Barta's bound for the Heisenberg model on a polyhedron of 14 quadrilaterals

For 16 spins 1/2, H = Σ Sᵢ·Sⱼ over 28 bonds: the path 1–2–…–16, 1–4, 1–10, 2–9, 3–6, 3–8, 4–11, 5–12, 6–13, 7–14, 9–14, 10–15, 11–16, 13–16. Bound the lowest energy E with total Sᶻ = 0, and the step from E to the lowest energy with Sᶻ = 1.

Bounds are rounded outwards (lower ones down, upper ones up) unless marked “about”. Errors and the step's range come from the printed bounds.

Rotating the sublattice {1,3,5,7,9,11,13,15} by π about z (Marshall) makes every exchange element −1/2, so E ≥ min Hψ/ψ for any ψ > 0 on the 12,870 configurations with 8 spins down. By Lieb–Mattis the ground state has spin (8 − 8)/2 = 0, so E is its energy. If a counts antiparallel bonds, ψ = 1 has Hψ/ψ = 7 − a. As a is at most 28 and averages 28×2×8×8/(16×15) = 224/15, −21 ≤ E ≤ −7.933.

Take ψ = tᵃ with t = 1.26. Exchanging an antiparallel bond's spins adds −½t^(the change in a) to the diagonal energy. The worst configuration at each a:
a | configurations | down spins of the worst | Hψ/ψ
28 | 2 | {1,3,5,7,9,11,13,15} | −7 − ½(4t⁻⁴ + 16t⁻⁵ + 8t⁻⁶) ≥ −11.313
24 | 8 | {2,3,5,7,9,11,13,15} | −5 − ½(t⁴ + 2t⁻² + 4t⁻³ + 7t⁻⁴ + 8t⁻⁵ + 2t⁻⁶) ≥ −10.788
23 | 32 | {2,4,6,8,10,11,12,14} | −4.5 − ½(t⁵ + 2t⁻¹ + t⁻² + 4t⁻³ + 6t⁻⁴ + 7t⁻⁵ + 2t⁻⁶) ≥ −10.739
22 | 60 | {1,3,6,7,9,11,12,15} | −4 − ½(t² + 2t + 1 + 2t⁻¹ + 4t⁻² + 4t⁻³ + 3t⁻⁴ + 4t⁻⁵ + t⁻⁶) ≥ −10.957
21 | 112 | {1,3,5,7,10,11,13,14} | −3.5 − ½(2t² + 2t + 2 + 2t⁻¹ + 6t⁻³ + 3t⁻⁴ + 2t⁻⁵ + 2t⁻⁶) ≥ −10.801
20 | 256 | {2,5,6,8,10,11,13,15} | −3 − ½(4t + 4 + 4t⁻² + 8t⁻³) ≥ −10.780
19 | 464 | {1,3,6,8,10,11,12,14} | −2.5 − ½(t³ + 2t + 5 + 4t⁻¹ + 2t⁻² + 2t⁻³ + 2t⁻⁴ + t⁻⁵) ≥ −10.532
18 | 896 | {2,4,6,7,10,11,13,14} | −2 − ½(t⁴ + 6t + 2 + 2t⁻¹ + 2t⁻² + 4t⁻³ + t⁻⁴) ≥ −10.662
17 | 1424 | {1,5,6,8,9,10,11,13} | −1.5 − ½(t⁵ + 2t² + 3t + 3 + 4t⁻¹ + 2t⁻² + 2t⁻³) ≥ −10.783
16 | 1786 | {2,3,6,7,10,11,12,15} | −1 − ½(4t² + 8t + 4) ≥ −11.216
15 | 2120 | {1,6,8…13} | −0.5 − ½(t⁵ + 4t² + 5t + 3 + 2t⁻¹) ≥ −10.707
14 | 2204 | {1,4,6,7,10,11,13,14} | −½(2t⁴ + 4t² + 8t) ≥ −10.736
13 | 1584 | {2,5,7…12} | 0.5 − ½(t⁵ + t⁴ + 3t³ + t² + 6t + 1) ≥ −10.423
12 | 918 | {1,4,5,6,7,10,14,15} | 1 − ½(4t⁴ + 8t²) ≥ −10.392
11 | 576 | {1,4,5,7,8,10,11,12} | 1.5 − ½(2t⁵ + 2t⁴ + 3t³ + t² + 3t) ≥ −9.881
10 | 296 | {1,4,5,8…12} | 2 − ½(4t⁵ + 2t⁴ + 2t² + 2t) ≥ −9.720
9 | 80 | {1…6,9,10} | 2.5 − ½(4t⁴ + 3t³ + t² + t) ≥ −6.966
8 | 44 | {3…8,11,12} | 3 − ½(4t⁵ + 2t⁴ + 2t³) ≥ −7.873
7 | 8 | {1…8} | 3.5 − ½(2t⁶ + 2t⁵ + t⁴ + 2t³) ≥ −6.938
So E ≥ −11.313. Raising t worsens the row a = 16, and lowering it a = 28. Numerically, those values of a hold 5.9% and 14% of the true state's weight.

For comparison, H is the sum of the stars of 3 and 4 bonds around {1,3,5,7,9,11,13,15}, with the minima −(3 + 2)/4 and −(4 + 2)/4, so E ≥ −4×1.25 − 4×1.5 = −11.

The eigenvector certifies −10.16872 ≤ E ≤ −10.16871. Barta's and Rayleigh's bounds, each optimized, with parameters counted after symmetry and errors relative to that upper end:
  tᵃ (1 parameter): −11.249 (11%) and −9.915 (2.5%)
  a factor per bond (4 parameters): −11.101 (9.2%) and −9.953 (2.1%)
  + pairs at distance 2 (13 parameters, 0.2 s): −10.991 (8.1%) and −10.031 (1.4%)
  + all pairs (19 parameters, 0.3 s): −10.668 (4.9%) and −10.069 (0.98%)
Rayleigh's best t is about 1.351, and at its unrounded value Barta's bound is about −13.5.

With 7 spins down, such functions give [−10.192, −9.612]. So by them alone the singlet–triplet gap lies between −10.192 + 10.069 = −0.123 and −9.612 + 10.668 = 1.056, which doesn't even show its sign. That sector's eigenvector certifies [−9.65052, −9.65051], and the two eigenvectors narrow the difference to [0.51819, 0.51821].